A relativistic kinetic energy with a quartic potential on the line

(a) A particle on the line has H = √(p² + M²) + V with M = 0 and V = x⁴/4 + 2x² − |x|/2 (ħ = c = 1). Enclose its lowest energy E₀ among odd states.
(b) As in (a), with V = x⁴ + 2x² − |x|/2.
(c) As in (a), with V = 4x⁴ + 2x² − |x|/2.

Bounds are rounded outwards (lower ones down, upper ones up), and Kato's constant is rounded down. Gaps and percentages come from the rounded numbers as printed.

(a) Writing ψ = xf(|x|) makes f a radial function in 3 dimensions, on which |p| acts as it does there. As e^(−t|p|) preserves positivity, Barta's |p| ≥ (|p|φ)/φ holds for φ > 0. On the Poisson kernel b(b² + x²)^(−2), and on its integral over b, |p| acts as −∂/∂b. Take x > 0, since all terms are even.

Kato's inequality has the constant 2/π > 5/8 here, so |p| ≥ (5/8)/x. With U = V + (5/8)/x,
  x(U − 7/5) = x⁵/4 + 2x³ − x²/2 − 7x/5 + 5/8 = x(x − 1/2)²(x²/4 + x/4 + 35/16) + (13/8)(x − 3/5)² + x/320 + 1/25 ≥ 0
so E₀ ≥ 7/5 = 1.4.

φ = (4/9 + x²)^(−1) gives |p| ≥ (4/3)/(4/9 + x²). With U = V + (4/3)/(4/9 + x²),
  (9x² + 4)(U − 149/72) = 9x⁶/4 + 19x⁴ − 9x³/2 − 85x²/8 − 2x + 67/18 = (x − 2/3)²(9x⁴/4 + 27x³/32 + 153x²/8 + 165x/8 + 67/8) + 69x⁵/32 ≥ 0
so E₀ ≥ 149/72 > 2.069.

φ = (81/100 + x²)^(−2) gives |p| ≥ (27/10 − 10x²/9)/(81/100 + x²). With U = V + (27/10 − 10x²/9)/(81/100 + x²),
  (100x² + 81)(U − 37/16) = 25x⁶ + 881x⁴/4 − 50x³ − 6493x²/36 − 81x/2 + 1323/16 = (x − 3/4)²(25x⁴ + 75x³/2 + 4199x²/16 + 320x + 147) + 41x³/16 + 11561x²/2304 ≥ 0
so E₀ ≥ 37/16 > 2.312.

Upper bound. The state f = e^(−a²x²/2) has ⟨H⟩ = 2a/√π + 15/(16a⁴) + 3/a² − 1/(√π·a). That is least near a = 1.77, and a = 5/3 gives E₀ ≤ 10/(3√π) + 243/2000 + 27/25 − 3/(5√π) < 2.744.

So 2.312 ≤ E₀ ≤ 2.744, a gap of 16% of the height above M + min V (2.76). Numerically (uncertified) E₀ ≈ 2.7294. On the same scale the lower bounds 1.400, 2.069 and 2.312 miss it by 48%, 24% and 15%, and the upper by 0.53%.

(b) Kato's inequality has the constant 2/π > 5/8 here, so |p| ≥ (5/8)/x. With U = V + (5/8)/x,
  x(U − 3/2) = x⁵ + 2x³ − x²/2 − 3x/2 + 5/8 = x(x − 1/2)²(x² + x + 11/4) + 2(x − 35/64)² + 55/2048 ≥ 0
so E₀ ≥ 3/2 = 1.5.

φ = (9/16 + x²)^(−1) gives |p| ≥ (3/2)/(9/16 + x²). With U = V + (3/2)/(9/16 + x²),
  (16x² + 9)(U − 17/8) = 16x⁶ + 41x⁴ − 8x³ − 16x² − 9x/2 + 39/8 = (x − 1/2)²(16x⁴ + 16x³ + 53x² + 41x + 15/4) + 8(x − 11/16)² + 5/32 ≥ 0
so E₀ ≥ 17/8 = 2.125.

φ = (1 + x²)^(−2) gives |p| ≥ (3 − x²)/(1 + x²). With U = V + (3 − x²)/(1 + x²),
  (x² + 1)(U − 49/20) = x⁶ + 3x⁴ − x³/2 − 29x²/20 − x/2 + 11/20 = (x − 3/5)²(x⁴ + 6x³/5 + 110x²/27 + 100x/27 + 55/36) + 4x⁴/675 + 1709x³/6750 ≥ 0
so E₀ ≥ 49/20 = 2.45.

Upper bound. The state f = e^(−a²x²/2) has ⟨H⟩ = 2a/√π + 15/(4a⁴) + 3/a² − 1/(√π·a). That is least near a = 1.98, and a = 2 gives E₀ ≤ 4/√π + 15/64 + 3/4 − 1/(2√π) = 63/64 + 7/(2√π) < 2.960.

So 2.450 ≤ E₀ ≤ 2.960, a gap of 17% of the height above M + min V (2.99). Numerically (uncertified) E₀ ≈ 2.9572. On the same scale the lower bounds 1.500, 2.125 and 2.450 miss it by 49%, 28% and 17%, and the upper by under 0.1%.

(c) Kato's inequality has the constant 2/π > 5/8 here, so |p| ≥ (5/8)/x. With U = V + (5/8)/x,
  x(U − 5/3) = 4x⁵ + 2x³ − x²/2 − 5x/3 + 5/8 = x(x − 1/2)²(4x² + 4x + 5) + (7/2)(x − 5/12)² + 5/288 ≥ 0
so E₀ ≥ 5/3 > 1.66.

φ = (1/4 + x²)^(−1) gives |p| ≥ 1/(1/4 + x²). With U = V + 1/(1/4 + x²),
  (4x² + 1)(U − 99/40) = 16x⁶ + 12x⁴ − 2x³ − 79x²/10 − x/2 + 61/40 = (x − 1/2)²(16x⁴ + 16x³ + 24x² + 18x + 1/20) + (81/20)(x − 11/18)² ≥ 0
so E₀ ≥ 99/40 > 2.47.

φ = (16/25 + x²)^(−2) gives |p| ≥ (12/5 − 5x²/4)/(16/25 + x²). With U = V + (12/5 − 5x²/4)/(16/25 + x²),
  (25x² + 16)(U − 14/5) = 100x⁶ + 114x⁴ − 25x³/2 − 277x²/4 − 8x + 76/5 = x(x − 1/2)²(100x³ + 100x² + 189x + 303/2) + 35(x − 367/560)² + 1503/8960 ≥ 0
so E₀ ≥ 14/5 = 2.8.

Upper bound. The state f = e^(−a²x²/2) has ⟨H⟩ = 2a/√π + 15/a⁴ + 3/a² − 1/(√π·a). That is least near a = 2.38, and a = 5/2 gives E₀ ≤ 5/√π + 48/125 + 12/25 − 2/(5√π) < 3.46.

So 2.80 ≤ E₀ ≤ 3.46, a gap of 19% of the height above M + min V (3.47). Numerically (uncertified) E₀ ≈ 3.441. On the same scale the lower bounds 1.66, 2.47 and 2.80 miss it by 51%, 28% and 18%, and the upper by 0.55%.